Closing an energy window from both sides: 8 electrons in 7 orbitals of the molecule CC1=C(O)C1 with its C1–H8 bond stretched to 1.30 Å

The molecule C₄H₆O (SMILES CC1=C(O)C1, with its heavy atoms numbered from the left), with its C1–H8 bond stretched from 1.09 to 1.30 Å. Bond lengths in Å: C3–C5 1.49; C5–H10 1.09. We keep 8 electrons in 7 localized RHF/6-31G orbitals, and freeze the other 30. Filled in the mean field: 1 = σ(C3–C5), 2 = σ(C5–H10), 3 = p(O), 4 = π(C2–C3). Empty: 5 = π*(C2–C3), 6 = σ*(C3–C5), 7 = σ*(C5–H10).

H = Σ h_pq E_pq + ½ Σ (pq|rs)(E_pq E_rs − δ_qr E_ps), where E_pq = a_p†a_q + b_p†b_q, and a and b annihilate up and down electrons. Our bounds are for this finite model, defined by these rounded integrals, with h_pq = h_qp, (pq|rs) = (qp|rs) = (rs|pq) and all others zero. Repulsion integrals under 10 were replaced by their mean field. All energies are in millihartree.
h11 = −3451, h22 = −3002, h33 = −2708, h44 = −2689, h55 = −2413, h66 = −2635, h77 = −2117, h12 = −118, h14 = −24, h16 = −59, h17 = −44, h23 = 1, h24 = −94, h26 = 107, h27 = −265, h34 = −136, h35 = 32, h37 = −10, h45 = 280, h47 = −9, h57 = −12, h67 = 34
(11|11) = 654, (11|22) = 394, (11|33) = 276, (11|44) = 392, (11|55) = 411, (11|66) = 608, (11|77) = 398, (22|22) = 690, (22|33) = 174, (22|44) = 262, (22|55) = 252, (22|66) = 412, (22|77) = 637, (33|33) = 737, (33|44) = 264, (33|55) = 318, (33|66) = 285, (33|77) = 175, (44|44) = 465, (44|55) = 468, (44|66) = 393, (44|77) = 267, (55|55) = 498, (55|66) = 415, (55|77) = 257, (66|66) = 612, (66|77) = 419, (77|77) = 636
(12|12) = 17, (14|14) = 19, (15|15) = 20, (16|16) = 152, (17|17) = 16, (26|26) = 23, (27|27) = 157, (35|35) = 38, (45|45) = 136, (46|46) = 13, (56|56) = 19, (67|67) = 22
(11|12) = 18, (11|16) = 18, (11|24) = 16, (11|26) = −33, (11|27) = 89, (11|34) = 15, (11|35) = −27, (11|45) = −81, (22|12) = 15, (22|14) = 12, (22|16) = −98, (22|17) = 22, (22|24) = −15, (22|35) = −17, (22|47) = 37, (33|16) = 59, (33|26) = −12, (33|27) = 15, (33|34) = 15, (33|35) = 111, (33|37) = 10, (33|45) = −68, (33|47) = −12, (33|57) = 12, (44|16) = 57, (44|24) = 12, (44|26) = −14, (44|27) = 35, (44|35) = −42, (44|47) = −25, (55|16) = 80, (55|24) = 12, (55|26) = −16, (55|27) = 36, (55|35) = −34, (55|45) = −14, (55|47) = −28, (66|12) = 11, (66|24) = 14, (66|26) = −24, (66|27) = 100, (66|34) = 15, (66|35) = −25, (66|45) = −81, (66|57) = 12, (77|12) = 10, (77|16) = −100, (77|17) = 16, (77|24) = −14, (77|35) = −17, (77|47) = 38
(12|16) = −12, (12|17) = 14, (12|26) = −17, (12|67) = −15, (14|15) = −19, (14|46) = 13, (14|56) = −17, (15|46) = −14, (15|56) = 18, (16|27) = −39, (16|34) = 12, (16|45) = −56, (16|47) = −16, (17|26) = −13, (17|67) = −17, (24|27) = 16, (26|67) = 19, (27|47) = −10, (34|45) = −28, (45|57) = −20, (46|56) = −15

We want a narrow window on the energy E of the lowest singlet. Is the lower bound or the trial state more at fault? The variational 2-RDM (two-electron reduced density matrix) lower bound, or bootstrap, is a semidefinite program. Its unknowns are the one- and two-body moments (expectation values), and it minimizes ⟨H⟩ under conditions that the true state meets. The moments that it finds, the minimizer, need not be those of any state. They can be taken real, and averaged over spin rotations. We start with the sum rules ⟨N⟩ = 8, ⟨E_pq N⟩ = 8⟨E_pq⟩ and ⟨S²⟩ = 0, and with ⟨O†O⟩ ≥ 0 for every O that removes two electrons (the P condition), adds two (Q) or moves one (G). At each step we try further conditions, going on to larger ones, up to a limit, if none gains much. We shortlist them by their results, and from that list keep the cheapest that gains at least two thirds as much as the best. We then try some larger trial states, and take the smallest that would gain more than that condition did. As if full CI were out of reach, we allow at most 416 coefficients.

For orbital 1, say, α1 = a1†a1, β1 = b1†b1, α1′ = 1 − α1, n1 = E11, m1 = 2 − n1, S1 is its spin, and z1, s1 and d1 project on zero, single and double occupation. A configuration lists the number of electrons in each orbital. The upper bound comes from a cheap configuration-interaction (CI) trial state, here CI in the configurations 2222000, 2220200, 2022002, 0222020 and 1221110, at −14232.055. Its main configurations, with their weights rounded down, are 2222000 95.7%, 2220200 2.5%, 2022002 0.71%, 0222020 0.68%, 1221110 0.31%. We start from the minimizer's likeliest configuration, and add others, now and later, in order of their gains in perturbation theory. Numbers are computed in floating point unless they are called proved. Proved bounds are rounded outwards. Unproved energies and gains can be off by 1 in their last digit, as we round them so that they add up. Working uses the printed numbers, an expectation value given without working uses the unrounded moments, and a 0 may be a small number rounded.

Step 1. P, Q and G give −14242.907, which leaves a gap of 10.852. We show a few of the moments, rounded, in units of 10⁻⁵. We mostly pick ones that differ a lot from the trial state's, or that a test below depends on.
moment | meaning | trial state | minimizer
d7 | σ*(C5–H10) doubly occupied | 719 | 895
z2 | σ(C5–H10) empty | 719 | 891
m4n7 | holes in π(C2–C3) times electrons in σ*(C5–H10) | 0 | 1630
n5n7 | electrons in π*(C2–C3) times electrons in σ*(C5–H10) | 0 | 1631
S1·S2 | spin correlation of σ(C3–C5) and σ(C5–H10) | 0 | −114
S1·S7 | spin correlation of σ(C3–C5) and σ*(C5–H10) | 0 | 110
E61E72 | electrons from σ(C3–C5) to σ*(C3–C5) and from σ(C5–H10) to σ*(C5–H10) | 0 | 6191
Against the trial state, the minimizer changes the terms of H that move no electrons by +16.01. Among the others, it saves most on moving two electrons from σ(C3–C5) and σ(C5–H10) to σ*(C3–C5) and σ*(C5–H10) (−5.41), then a pair from π(C2–C3) to π*(C2–C3) (−4.56), then a pair from σ(C3–C5) to σ*(C3–C5) (−2.93).
With K = n5 + n6 + n7 electrons excited, ⟨K(K − 1)⟩/⟨K⟩ would be 1 for double excitations alone. It is 1.00 in the trial state and 1.68 in the minimizer, whose excitations come in larger bunches.

Erdahl's T1 condition is ⟨O†O + OO†⟩ ≥ 0 for any sum O of products of three annihilators. The three-body terms cancel. T2 is like T1, but for products of a creator followed by two annihilators. The negative eigenvalues of the whole T1 matrix, over spin orbitals, add up to −8837 in those units, with most weight on products of the orbitals 156 (10%), 145 (9%), 247 (8%) and 267 (7%). Those of T2 add up to −46682, led by 5†45 (3%), 4†16 (3%), 6†16 (3%) and 4†45 (3%).

To find the numbered tests, we scan thousands of simple inequalities at the minimizer, and pick a few that it breaks, favouring short ones with a large estimated gain.

(1) X = β1′ + β7 − α7 takes integer values, so X(X − 1) ≥ 0.
⟨½X(X − 1)⟩ = ⟨α7 − β1′α7 + β1′β7 − α7β7⟩ = 932 − 274 + 201 − 895 = −36, which is impossible. The trial state gives 0.

(2) The spin of σ(C5–H10) can't pair fully with σ(C3–C5) and σ*(C5–H10) at once. They have spin j ≤ 1, and its product with a spin ½ is at least −(j + 1)/2. So S2·(S1 + S7) ≥ −s2.
⟨s2 + S1·S2 + S2·S7⟩ = 100 + (−114) + (−50) = −64, which is impossible. The trial state gives 0.

T2′ extends T2 by letting each of its two squares add its own single annihilators, on any of the same orbitals, to O. Braces limit O to some orbitals. Three sets in braces give the orbitals for each of O's three factors. We can ask that a few orbitals have a positive reduced density matrix, with only the electron numbers and spins that the other orbitals can complete. Its higher moments are new unknowns, shared with any other condition on those orbitals.
A condition's cost is its number of Lagrange multipliers: one for an equation or inequality, and r(r + 1)/2 for each spin block with r rows, which makes 3724 for P, Q and G. Its least eigenvalue is that of its matrix at the current minimizer, in the moments' units, with a row for each distinct product of operators. Its gain is the rise in the bound when we add it and solve again. A density matrix has a row for each allowed state. Higher moments are chosen to make the least eigenvalue as large as possible, even where kept conditions share them.
To search for good orbitals for a type of condition, we estimate the gains of many choices, solve with up to three of the most promising, and list the best. Other candidates may just take the orbitals of a numbered test. In all we solve with 16 conditions, and list 8.
condition | cost | least eigenvalue | gain
(1) alone | 1 | – | 0.028
density matrix of {1,7} | 15 | −46 | 0.070
T1 on {2,6,7} | 37 | −84 | 0.183
density matrix of {1,2,7} | 105 | −12 | 0.309
(2) for every choice of orbitals | 105 | – | 0.092
density matrix of {2,6,7} | 105 | −11 | 0.393
T1 on {1,2}{1,6,7}{2,6,7} | 181 | −148 | 0.952
T2′ on {1,4,6} | 606 | −226 | 0.262
We keep T1 on {1,2}{1,6,7}{2,6,7}, and the gap falls to 9.900.

We can also lower the upper bound. The trial state has 6 coefficients, one for each spin-adapted configuration, and we try some with more.
trial state | coefficients | fall in energy
the same CI with 1122011 and 2202200 added | 9 | 2.623
CISD (up to two electrons moved from 2222000) | 91 | 4.802
multireference CISD (up to two electrons moved from 2222000 or 2220200) | 148 | 6.267
CISDT (up to three electrons moved from 2222000) | 255 | 4.956
We move to the same CI with 1122011 and 2202200 added, at −14234.678, and the gap falls to 7.277.

Step 2. The unit is now 10⁻⁴.
moment | meaning | trial state | minimizer
d5 | π*(C2–C3) doubly occupied | 256 | 336
m4n7 | holes in π(C2–C3) times electrons in σ*(C5–H10) | 0 | 219
n5n7 | electrons in π*(C2–C3) times electrons in σ*(C5–H10) | 0 | 228
S1·S5 | spin correlation of σ(C3–C5) and π*(C2–C3) | 8 | 17
E54² | a pair from π(C2–C3) to π*(C2–C3) | −3103 | −3452
⟨K(K − 1)⟩/⟨K⟩ is 1.67, against 1.00 in the trial state.

The negative eigenvalues of T1 add up to −814, led by 156 (15%), 247 (12%), 145 (9%) and 456 (6%). Those of T2 add up to −4199, led by 5†47 (5%), 5†45 (4%), 4†16 (4%) and 4†45 (3%).

(3) The spin of σ(C3–C5) can couple to π*(C2–C3) only while that holds one electron, and S1·S5 is −¾ in a singlet and ¼ in a triplet. So S1·S5 ≤ ¼ s5.
⟨¼ s5 − S1·S5⟩ = ¼(22) − 17 = −11.5, which is impossible. The trial state gives 0.

(4) The spin of π*(C2–C3) can't pair fully with π(C2–C3) and σ*(C3–C5) at once. They have spin j ≤ 1. So S5·(S4 + S6) ≥ −s5.
⟨s5 + S4·S5 + S5·S6⟩ = 22 + (−14) + (−18) = −10, which is impossible. The trial state gives 0.

We solve with 11 conditions, and list 7.
condition | cost | least eigenvalue | gain
(3) alone | 1 | – | 0.066
density matrix of {1,5,6} | 105 | −1.6 | 0.218
density matrix of {2,6,7} | 105 | −0.28 | 0.046
density matrix of {4,5,6} | 105 | −0.70 | 0.073
T1 on {1,6}{4,5}{1,4,5,6} | 146 | −30 | 0.602
T1 on {1,4,5,6} | 220 | −30 | 0.881
density matrices of {1,4,5}, {1,5,6} and {1,5,7} | 315 | −1.7 | 0.342
We keep T1 on {1,6}{4,5}{1,4,5,6}, and the gap falls to 6.675.

trial state | coefficients | fall in energy
the same CI with 0220220, 2211200, 2020202 and 1221011 added | 14 | 2.198
CISD (up to two electrons moved from 2222000) | 91 | 2.179
multireference CISD (up to two electrons moved from 2222000 or 2220200) | 148 | 3.644
multireference CISD (up to two electrons moved from 2222000, 2220200 or 2022002) | 202 | 3.995
We move to the same CI with 0220220, 2211200, 2020202 and 1221011 added, at −14236.876, and the gap falls to 4.477.

Step 3.
moment | meaning | trial state | minimizer
z4 | π(C2–C3) empty | 287 | 306
m1n6 | holes in σ(C3–C5) times electrons in σ*(C3–C5) | 327 | 375
m2n5 | holes in σ(C5–H10) times electrons in π*(C2–C3) | 9 | 220
n5n7 | electrons in π*(C2–C3) times electrons in σ*(C5–H10) | 9 | 221
E61E54 | electrons from σ(C3–C5) to σ*(C3–C5) and from π(C2–C3) to π*(C2–C3) | 941 | 1065
Against the trial state, the minimizer changes the terms of H that move no electrons by +7.67. Among the others, it saves most on moving two electrons from σ(C3–C5) and π(C2–C3) to π*(C2–C3) and σ*(C3–C5) (−1.48), then a pair from σ(C5–H10) to σ*(C5–H10) (−1.41), then a pair from π(C2–C3) to π*(C2–C3) (−1.06).
⟨K(K − 1)⟩/⟨K⟩ is 1.71, against 1.04 in the trial state.

The negative eigenvalues of T1 add up to −806, led by 247 (7%), 145 (6%), 267 (6%) and 457 (6%). Those of T2 add up to −4267, led by 5†47 (4%), 5†45 (4%), 4†25 (4%) and 4†16 (3%).

(5) This tests the amplitude for moving a pair from σ(C3–C5) to π(C2–C3) with the T1 operators u = a1b1a6, v = a2b2a6 and w = a4b4a6, writing (u,v) for ⟨u†v + vu†⟩.
(u,u) = ⟨α1β1α6 + α1′β1′α6′⟩ = ⟨α6 + α1′β1′ − α1′α6 − β1′α6⟩ = 109 + 82 − 103 − 85 = 3
(v,v) = ⟨α2β2α6 + α2′β2′α6′⟩ = ⟨α6 + α2′β2′ − α2′α6 − β2′α6⟩ = 109 + 86 − 19 − 21 = 155
(w,w) = ⟨α4β4α6 + α4′β4′α6′⟩ = ⟨α6 + α4′β4′ − α4′α6 − β4′α6⟩ = 109 + 306 − 23 − 32 = 360
(u,v) = ⟨a2†b2†b1a1⟩ = 18
(u,w) = ⟨a4†b4†b1a1⟩ = 55
(v,w) = ⟨a4†b4†b2a2⟩ = −19
For O = 9u − v − w, (O,O) = 81(3) + 155 + 360 − 18(18) − 18(55) + 2(−19) = −594, which is impossible. The trial state gives 519.

(6) The spin of σ*(C3–C5) can couple to π(C2–C3) only while that holds one electron. So S4·S6 ≤ ¼ s4.
⟨¼ s4 − S4·S6⟩ = ¼(41) − 13 = −2.75, which is impossible. The trial state gives 2.5.

We solve with 13 conditions, and list 8.
condition | cost | least eigenvalue | gain
density matrix of {4,6} | 15 | −1.4 | 0.015
T1 on {1,2,4,6} | 220 | −10 | 0.232
T1 on {1,4,5,6} | 220 | −12 | 0.279
T1 on {1,4}{5,6}{1,4,6,7} | 289 | −17 | 0.314
density matrices of {1,4,5}, {1,4,6}, {1,5,6} and {2,4,7} | 420 | −2.2 | 0.685
T2′ on {1,4,6} | 606 | −11 | 0.198
T1 on {1,2,4,5,6} | 875 | −20 | 0.567
density matrix of {1,2,4,6} | 902 | −0.59 | 0.674
We keep the density matrices of {1,4,5}, {1,4,6}, {1,5,6} and {2,4,7}, and the gap falls to 3.792.

trial state | coefficients | fall in energy
the same CI with 2121002 and 0022022 added | 16 | 0.539
the same CI with 2121002, 0022022, 2022020 and 0222200 added | 18 | 0.889
multireference CISD (up to two electrons moved from 2222000 or 2220200) | 148 | 1.446
multireference CISD (up to two electrons moved from 2222000, 2220200 or 2022002) | 202 | 1.797
We move to the same CI with 2121002, 0022022, 2022020 and 0222200 added, at −14237.765, and the gap falls to 2.903.

Step 4.
moment | meaning | trial state | minimizer
m2n5 | holes in σ(C5–H10) times electrons in π*(C2–C3) | 9 | 63
m4n5 | holes in π(C2–C3) times electrons in π*(C2–C3) | 1186 | 1276
n5n7 | electrons in π*(C2–C3) times electrons in σ*(C5–H10) | 9 | 61
E14E65 | electrons from π(C2–C3) to σ(C3–C5) and from π*(C2–C3) to σ*(C3–C5) | 10 | 37
E61E54 | electrons from σ(C3–C5) to σ*(C3–C5) and from π(C2–C3) to π*(C2–C3) | 944 | 1061
⟨K(K − 1)⟩/⟨K⟩ is 1.29, against 1.05 in the trial state.

The negative eigenvalues of T1 add up to −451, led by 145 (10%), 267 (9%), 127 (8%) and 456 (7%). Those of T2 add up to −2068, led by 5†45 (4%), 6†45 (4%), 1†45 (3%) and 4†16 (3%).

(7) This tests the amplitude for moving a pair from p(O) to π(C2–C3) with the T1 operators u = a4b4a5, v = b1a4a6 and w = a3b3a5.
(u,u) = ⟨α4β4α5 + α4′β4′α5′⟩ = ⟨α5 + α4′β4′ − α4′α5 − β4′α5⟩ = 340 + 305 − 325 − 313 = 7
(v,v) = ⟨β1α4α6 + β1′α4′α6′⟩ = ⟨α6 + β1′α4′ − β1′α6 − α4′α6⟩ = 108 + 27 − 81 − 17 = 37
(w,w) = ⟨α3β3α5 + α3′β3′α5′⟩ = ⟨α5 + α3′β3′ − α3′α5 − β3′α5⟩ = 340 + 7 − 12 − 11 = 324
(u,v) = ⟨−a6†b1†b4a5⟩ = −15
(u,w) = ⟨a4†b4†b3a3⟩ = 45
(v,w) = 0
For O = 6u + 2v − w, (O,O) = 36(7) + 4(37) + 324 + 24(−15) − 12(45) − 4(0) = −176, which is impossible. The trial state gives 94.

Doublet or quartet limits O to that spin.
We solve with 12 conditions, and list 6.
condition | cost | least eigenvalue | gain
(7) with any coefficients | 6 | −4.8 | 0.043
T2′ on {1,2} | 81 | 2.7 | 0.000
density matrices of {1,2,4}, {2,4,6} and {4,5,7} | 315 | −0.70 | 0.128
T1 on {1,5}{1,2,6}{2,4,6} | 370 | −11 | 0.089
density matrix of {1,2,4,6} | 902 | −0.27 | 0.285
quartet T2 on {1,2,4,6,7} | 1275 | −11 | 0.488
We keep quartet T2 on {1,2,4,6,7}, and the gap falls to 2.415.

trial state | coefficients | fall in energy
the same CI with 2121200 and 2221100 added | 20 | 0.210
the same CI with 2121200, 2221100, 1021112 and 1120211 added | 24 | 0.367
the same CI with 2121200, 2221100, 1021112, 1120211, 1220210, 0222002, 2220020 and 1122020 added | 28 | 0.609
multireference CISD (up to two electrons moved from 2222000, 2220200 or 2022002) | 202 | 0.908
We move to the same CI with 2121200, 2221100, 1021112, 1120211, 1220210, 0222002, 2220020 and 1122020 added, at −14238.374, and the gap falls to 1.806.

We stop here, at our limit of four steps.

These four additions cost 2022. Leaving out each addition in turn would lose 0.036, 0.606, 0.136 and 0.488. For comparison, with the last trial state, P, Q and G would leave 1.172 with all of T1 at a cost of 6958, or 0.458 with all of T2′ at a cost of 74781.

For the conditions that we kept, the Lagrange multipliers write H as a constant plus terms with nonnegative expectation values (a sum-of-squares certificate, too long to print). Rounding them and the trial state, checking in exact arithmetic and rounding the result outwards proves −14240.181 ≤ E ≤ −14238.373.
Evaluating the certificate in the trial state shows where the remaining gap is, rounded so as to add up: 0.089 in P, 0.155 in Q, 0.920 in G, 0.115 in T1 on {1,2}{1,6,7}{2,6,7}, 0.167 in T1 on {1,6}{4,5}{1,4,5,6}, 0.107 in the density matrices of {1,4,5}, {1,4,6}, {1,5,6} and {2,4,7} and 0.253 in quartet T2 on {1,2,4,6,7}. Full CI, which is affordable here, gives −14238.761, so 0.387 of the gap is the trial state's own error.